A spin-6 Bose gas with collision energies 3, 0, 3, 3, 6, 6, 7: bounds for all particle numbers

N bosons of spin f = 6 share one spatial mode, so each has 13 states. With n_F the number of pairs of total spin F = 0, 2, 4, 6, 8, 10, 12,
H = 3 n₀ + 3 n₄ + 3 n₆ + 6 n₈ + 6 n₁₀ + 7 n₁₂.
Bound the ground-state energy E_N for every N, and the energy per pair e = lim 2E_N/N².

Bounds are rounded outwards (lower ones down, upper ones up), and the certificate's constant and x_F terms down. Gaps and percentages come from the printed numbers, and pair fractions are rounded to sum to 1.

The energy per pair is linear in the fractions x_F of pairs with each F, and any condensate bounds it from above. In one Zeeman state the x_F are squared Clebsch–Gordan coefficients, and the energies are about 7 for |6⟩, 6.522 for |5⟩, 6.410 for |4⟩, 5.579 for |3⟩, 5.303 for |2⟩, 4.739 for |1⟩ and 4.849 for |0⟩. The lowest has x = (0, 21/143, 280/2431, 420/3553, 360/2717, 16170/96577, 2376/7429). Among all superpositions of two Zeeman states, the following have the two lowest interior minima. The state √p |6⟩ + √(1 − p) |−6⟩ has at most 7 p² + 7 (1 − p)² + 3.13820 p(1 − p), which is at most 4.2846 at p = 1/2. The state √p |6⟩ + √(1 − p) |−5⟩ has at most 7 p² + (150/23) (1 − p)² + 4.78882 p(1 − p), which is at most 4.5711 at p = 0.473. A search over all 13 amplitudes finds nothing below the best of these, so e ≤ 4.2846, with x ≈ (0.07692, 0.24176, 0.14399, 0.03406, 0.00318, 0.00009, 0.50000).

For k = 1, …, 12, the rank-k multipole's square, N + 2 Σ R_k(F) n_F with the 6j symbol R_k(F) = 13{6 6 F; 6 6 k}, isn't negative. So G_k = Σ R_k(F) x_F ≥ −1/(N − 1), which tends to 0. Minimizing over the x_F under such conditions bounds e from below. Start from e ≥ 0 at x₂ = 1, and each time impose the violated one that gains most. Only the closest runners-up are named, and bounds come from the unrounded minima.
1. G₁ = (−42 x₀ − 39 x₂ − 32 x₄ − 21 x₆ − 6 x₈ + 13 x₁₀ + 36 x₁₂)/42 is −13/14 there. Imposing G₁ ≥ 0 gives e ≥ 3.6400, at x₂ = 12/25 and x₁₂ = 13/25. In its place, G₃ (which was −0.60) would give 1.7037, G₈ (which was −0.48) would give 0.9736 and G₁₀ (which was −0.36) would give 0.7894.
2. G₈ = (49742 x₀ − 23902 x₂ + 17461 x₄ − 16485 x₆ + 18657 x₈ + 6193 x₁₀ + 121 x₁₂)/49742 is −0.229 there. Imposing G₈ ≥ 0 gives e ≥ 4.1416, at x₀ ≈ 0.153, x₂ ≈ 0.321 and x₁₂ ≈ 0.526. In its place, G₁₀ (which was −0.17) would give 3.9730, G₃ (which was −0.082) would give 3.7736 and G₆ (which was −0.048) would give 3.7684.
3. G₃ = (−308 x₀ − 184 x₂ + 19 x₄ + 140 x₆ + 58 x₈ − 132 x₁₀ + 121 x₁₂)/308 is −0.138 there. Imposing G₃ ≥ 0 gives e ≥ 4.2558, at x₀ ≈ 0.0573, x₂ ≈ 0.2551, x₄ ≈ 0.1823 and x₁₂ ≈ 0.5053. In its place, G₁₁ (which was −0.15) would give 4.2365.
4. G₁₀ = (624036 x₀ − 222870 x₂ − 20976 x₄ + 254541 x₆ + 77694 x₈ + 4981 x₁₀ + 36 x₁₂)/624036 is −0.040 there. Imposing G₁₀ ≥ 0 gives e ≥ 4.2761, at x₀ ≈ 0.077, x₂ ≈ 0.243, x₄ ≈ 0.143, x₆ ≈ 0.036 and x₁₂ ≈ 0.501. In its place, G₆ (which was −0.0090) would give 4.2599.
All 12 now hold. As Σ x_F = 1,
3 x₀ + 3 x₄ + 3 x₆ + 6 x₈ + 6 x₁₀ + 7 x₁₂ ≥ 4.27608 + 2.6607 G₁ + 1.9923 G₈ + 1.1159 G₃ + 0.5082 G₁₀ + 1.08334 x₈ + 1.12651 x₁₀,
so for every N, 4.27608 N(N − 1) − 6.2771 N ≤ 2E_N ≤ 4.2846 N(N − 1). This certificate is rounded. The unrounded one, which isn't printed, proves the stronger 4.2761.

Unrounded, the best condensate has, for k ≤ 8, G₁ = 0, G₂ ≈ 0.63, G₃ = 0, G₄ ≈ 0.21, G₅ = 0, G₆ ≈ 0.034, G₇ = 0, G₈ ≈ 0.0024. With its energy rounded up to 4.2846, the excess of 0.00852 over 4.27608 comes from the certificate's terms (multiplier times value in the unrounded state), led by 1.9923·0.00243 for G₈ (57%) and 1.08334·0.00318 for x₈ (40%).

Any q of the bosons have at least the q-particle ground energy, so that energy per pair also bounds e. It can be taken for the plain H, or after subtracting the best multiples of the G_k.
q | levels | e ≥, plain | e ≥, with G_k | gap | time
2 | 7 | 0.0000 | 4.2761 | 0.94% | 1 ms
3 | 25 | 2.7884 | 4.2764 | 0.91% | 0.2 s
4 | 86 | 2.7884 | 4.2779 | 0.74% | 0.9 s
6 | 676 | 3.4885 | 4.2790 | 0.62% | 4 s
Gaps are shares of 472/91 − 4.2846, the gain over the mean pair energy. So 4.2790 ≤ e ≤ 4.2846, with the lower bound from the row q = 6, whose own certificate isn't printed. With the energy capped at that upper bound, the linear program proves that the optimal condensate has 0.074 ≤ x₀ and a spin per boson, √(42 G₁), of at most 0.34.

At finite N, the bounds on E_N are:
N | ≥ (same certificate) | ≥ (linear program at this N) | ≤ (diagonalization) | ≤ (condensate)
4 | 13.1 | 14.0 | 16.8 | 25.8
5 | 27.0 | 27.6 | 34.4 | 42.9
6 | 45.3 | 45.7 | 52.4 | 64.3
8 | 94.6 | 95.0 | 103.9 | 120.0
9 | 125.6 | 126.0 | 138.2 | 154.3